11 repelling beads joined by 10 springs into a tree

Classical beads a to k move in a plane. Each of the springs ab, bc, bk, cd, cg, ci, de, df, gh, ij has the energy r²/2, and each of the 55 pairs of beads adds 1/r, r being their distance. Springs can cross. Enclose the lowest energy E₀.

Bounds are rounded outwards (lower ones down, upper ones up), the best c down, and energies in other dimensions up. Unless stated otherwise, gaps come from the printed bounds.

For any w > 0, 1/r ≥ m(w) − wr²/2 with m = (3/2)w^(1/3), and equality at w = 1/r³. Giving each pair a weight w leaves Σ m(w) plus a quadratic form in the positions, with the matrix Ω = L − L(w), where L is the springs' graph Laplacian and L(w) that of the weights. So Ω ⪰ 0 proves E₀ ≥ Σ m(w).

Equal weights. The degrees are 1, 3, 4, 3, 1, 1, 2, 1, 2, 1, 1, and det(λ − L) = λ(λ − 1)²(λ² − 3λ + 1)(λ² − 4λ + 1)(λ⁴ − 11λ³ + 38λ² − 45λ + 11). Its lowest nonzero root, 0.2679, must cover the eigenvalue 11w of L(w), so w = 0.02435 (rounded down) and E₀ ≥ 23.91.

Paths. There are 10, 14, 18, 13 pairs at graph distances D = 1, 2, 3, 4. Try w = c/D³. By Cauchy–Schwarz a pair's r² is at most D times the sum of r² along a shortest path, so it loads each spring there by c/D², shared equally among such paths. The loads, divided by c, are
bc cd: 1 + 5/4 + 10/9 + 8/16 = 3.8611
cg ci: 1 + 4/4 + 8/9 + 5/16 = 3.2014
ab bk de df: 1 + 2/4 + 3/9 + 4/16 = 2.0833
gh ij: 1 + 1/4 + 3/9 + 5/16 = 1.8958
Loads up to 1 keep Ω ⪰ 0, so c ≈ 0.2590. The unrounded c gives m ≈ 0.9561, 0.4781, 0.3187, 0.2390 and E₀ ≥ 25.09. Testing Ω directly allows c = 0.3761, for 28.42.

Free weights. E is convex in the Gram matrix of the beads, so its minimum in 10 dimensions is easy to find, and its unrounded distances give the best w, here rounded down.
pairs | D | r | w | m | r in 2D
ab bk de df | 1 | 1.267 | 0.491 | 1.1834 | 1.27
bc cd | 1 | 1.769 | 0.18 | 0.8469 | 1.83
cg ci | 1 | 1.553 | 0.266 | 0.9647 | 1.52
gh ij | 1 | 1.213 | 0.56 | 1.2364 | 1.22
ac ce cf ck | 2 | 2.820 | 0.0445 | 0.5316 | 2.91
ak ef | 2 | 1.764 | 0.182 | 0.8501 | 1.65
bd | 2 | 3.027 | 0.036 | 0.4953 | 3.65
bg bi dg di | 2 | 2.704 | 0.0505 | 0.5544 | 2.38
ch cj | 2 | 2.766 | 0.0472 | 0.5421 | 2.74
gi | 2 | 2.430 | 0.0696 | 0.6170 | 3.05
ad be bf dk | 3 | 3.937 | 0.0163 | 0.3803 | 4.69
ag ai eg ei fg fi gk ik | 3 | 3.611 | 0.0212 | 0.4151 | 2.88–3.65
bh bj dh dj | 3 | 3.736 | 0.0191 | 0.4010 | 3.30
gj hi | 3 | 3.456 | 0.0242 | 0.4339 | 4.27
ae af ek fk | 4 | 4.757 | 0.00929 | 0.3153 | 5.58–5.82
ah aj eh ej fh fj hk jk | 4 | 4.516 | 0.0108 | 0.3316 | 3.39–4.53
hj | 4 | 4.310 | 0.0124 | 0.3472 | 5.49
Ω has the diagonal 0.184, 1.63, 2.836, 1.63, 0.184, 0.184, 0.894, 0.275, 0.894, 0.275, 0.184, and exact elimination finds only the positive pivots 0.184, 0.219, 0.611, 1.07, 0.002, 0.002, 0.425, 0.002, 0.02, 0.0006. So E₀ ≥ 30.64. Weights of 14 digits (0.02 s) give 30.66, and with the best of 150 descents in 2D,
30.66 ≤ E₀ ≤ 31.14.

Relative to the upper bound, the gap is 23% with equal weights, 19% with paths, 8.7% with the best c and 1.5% with free weights. The relaxed optimum spans 5 dimensions (numerically), with Σx² = 25.7, 16.8, 12.2, 1.56, 1.56 along its principal axes. The trial has Σx² = 37.8, 22.4. Of the gap, from unrounded values, 0.2% is the quadratic form Ω, and the tangents lose 99.8%, led by the rows of ah (21.8%), ag (17.2%) and ad (10.7%). The best energies found in 1D (43.45) and in 3D (30.72) obey the same bound.